Exactly solvable pieces for the spin-1/2 Heisenberg model on the breathing kagome lattice, J = (1, 1/2)

Spins 1/2 sit on the infinite breathing kagome lattice. Its 2D cell has three sites (A1 to A3), and A2(1,−1) is A2 shifted by (1,−1) cells. Each cell's six bonds form two symmetry classes:
class 1, J₁ = 1: A1–A2, A1–A3, A2–A3 (making triangles)
class 2, J₂ = 1/2: A1–A2(1,−1), A1–A3(0,−1), A2–A3(−1,0) (making triangles)
H = Σ J Sᵢ·Sⱼ counts each bond once, with ħ = 1. Bound the ground-state energy per site, e.

Decimal bounds are rounded outwards (lower ones down, upper ones up). Gaps and percentages come from the printed numbers.

Let cₖ be the mean of ⟨S·S⟩ over class k. The classes have 1 and 1 bonds per site, so e = c₁ + (1/2)c₂. An operator inequality on a small piece, averaged over its symmetry copies, constrains c₁ and c₂ in any state. Minimizing e under such constraints gives a lower bound. A piece's sites are numbered as listed, and a sum of spins shares its letter with its quantum number.

Single bonds allow −3/4 ≤ c₁, c₂ ≤ 1/4, so e ≥ −9/8, with the optimum c = (−3/4, −3/4).

Stars.
(a) On the three-arm star {A1, A2, A3, A3(0,−1)}, K = S₂+S₃+S₄ and T = S₁+K give S₁·K = (1/2)T(T+1) − (1/2)K(K+1) − 3/8, with minimum −5/4 at (K, T) = (3/2, 1) (next −3/4 at (1/2, 0), then 1/4 at (1/2, 1)). Its bonds 1–2, 1–3 (class 1) and 1–4 (class 2) give 2c₁ + c₂ ≥ −5/4, which the last optimum's −9/4 violates.
By (a), e = (1/2)(2c₁ + c₂) ≥ −5/8, now at c = (−1/2, −1/4).

Simplices.
(b) On the triangle {A1, A3(0,−1), A2(1,−1)}, T = S₁+S₂+S₃ gives S₁·S₂ + S₁·S₃ + S₂·S₃ = (1/2)T(T+1) − 9/8, with minimum −3/4 at T = 1/2 (next 3/4 at 3/2). Its three bonds of class 2 give 3c₂ ≥ −3/4, which the last optimum's −3/4 just meets.
(c) The triangle {A1, A2, A3} has the levels of (b). Its three bonds of class 1 give 3c₁ ≥ −3/4, which the last optimum's −3/2 violates.
By (b) and (c), e = (1/6)(3c₂) + (1/3)(3c₁) ≥ −1/8 − 1/4 = −3/8, now at c = (−1/4, −1/4).

Pieces with weighted inner bonds gain nothing, as c = (−1/4, −1/4) still satisfies all 12 inequalities kept for these pieces, which aren't listed here.

Trial states give upper bounds.
Point the spins in a plane, with A1 at 0°, A2 at 120°, A3 at 240° in every cell. Then c₁ = (1/4)cos 120° and c₂ = (1/4)cos 120°, so e ≤ −3/16 = −0.1875.
Or isolate the bonds {A1, A2} and {A2(0,1), A3(0,1)} and the bond {A3, A1(0,1)}, repeated by (1,0) and (1,−2). Rotation-averaged ground states make all other bonds vanish. So e ≤ (−2 × 3/4 − 3/8)/6 = −5/16 = −0.3125.

Each row keeps the pieces above it, except in the last column. Gaps run from the exact fractions above to the −5/16 of the product of pieces, relative to its magnitude.
pieces added | inequalities kept for these pieces (the strongest for each left side) | e ≥ | gap | e ≥ from these and single bonds
single bonds | 4 | −1.1250 | 260% | −1.1250
stars | 5 | −0.6250 | 100% | −0.6250
simplices | 2 | −0.3750 | 20% | −0.3750
pieces with weighted inner bonds | 12 | −0.3750 | 20% | −0.4584
The last column also rests on:
  5c₁ + 2c₂ ≥ −9/4, from weights 2 (1–2, 1–3, 1–4) and 1 (3–4) on the tailed triangle {A1, A3(0,−1), A2, A3}
  3c₁ + 3c₂ ≥ −3/2, from weights 1 (1–2, 1–3, 1–4, 1–5, 2–3, 4–5) on the bow tie {A1, A2, A3, A3(0,−1), A2(1,−1)}
  for pieces with weighted inner bonds, e = (1/6)(5c₁ + 2c₂) + (1/18)(3c₁ + 3c₂) ≥ −3/8 − 1/12 = −11/24
Of the inequalities kept in all rows together, 14 aren't printed above, as no bound in the table needs them.

So −0.3750 ≤ e ≤ −0.3125. The product of pieces, with c = (−1/4, −1/8), leaves slack 3/8 in (b) and 0 in (c). Multiplied by 1/6 and 1/3, that is 100% and 0% of the gap of 1/16. With e ≤ −5/16, single bonds and the lettered inequalities force −0.250 ≤ c₁ ≤ −0.187; −0.250 ≤ c₂ ≤ −0.125.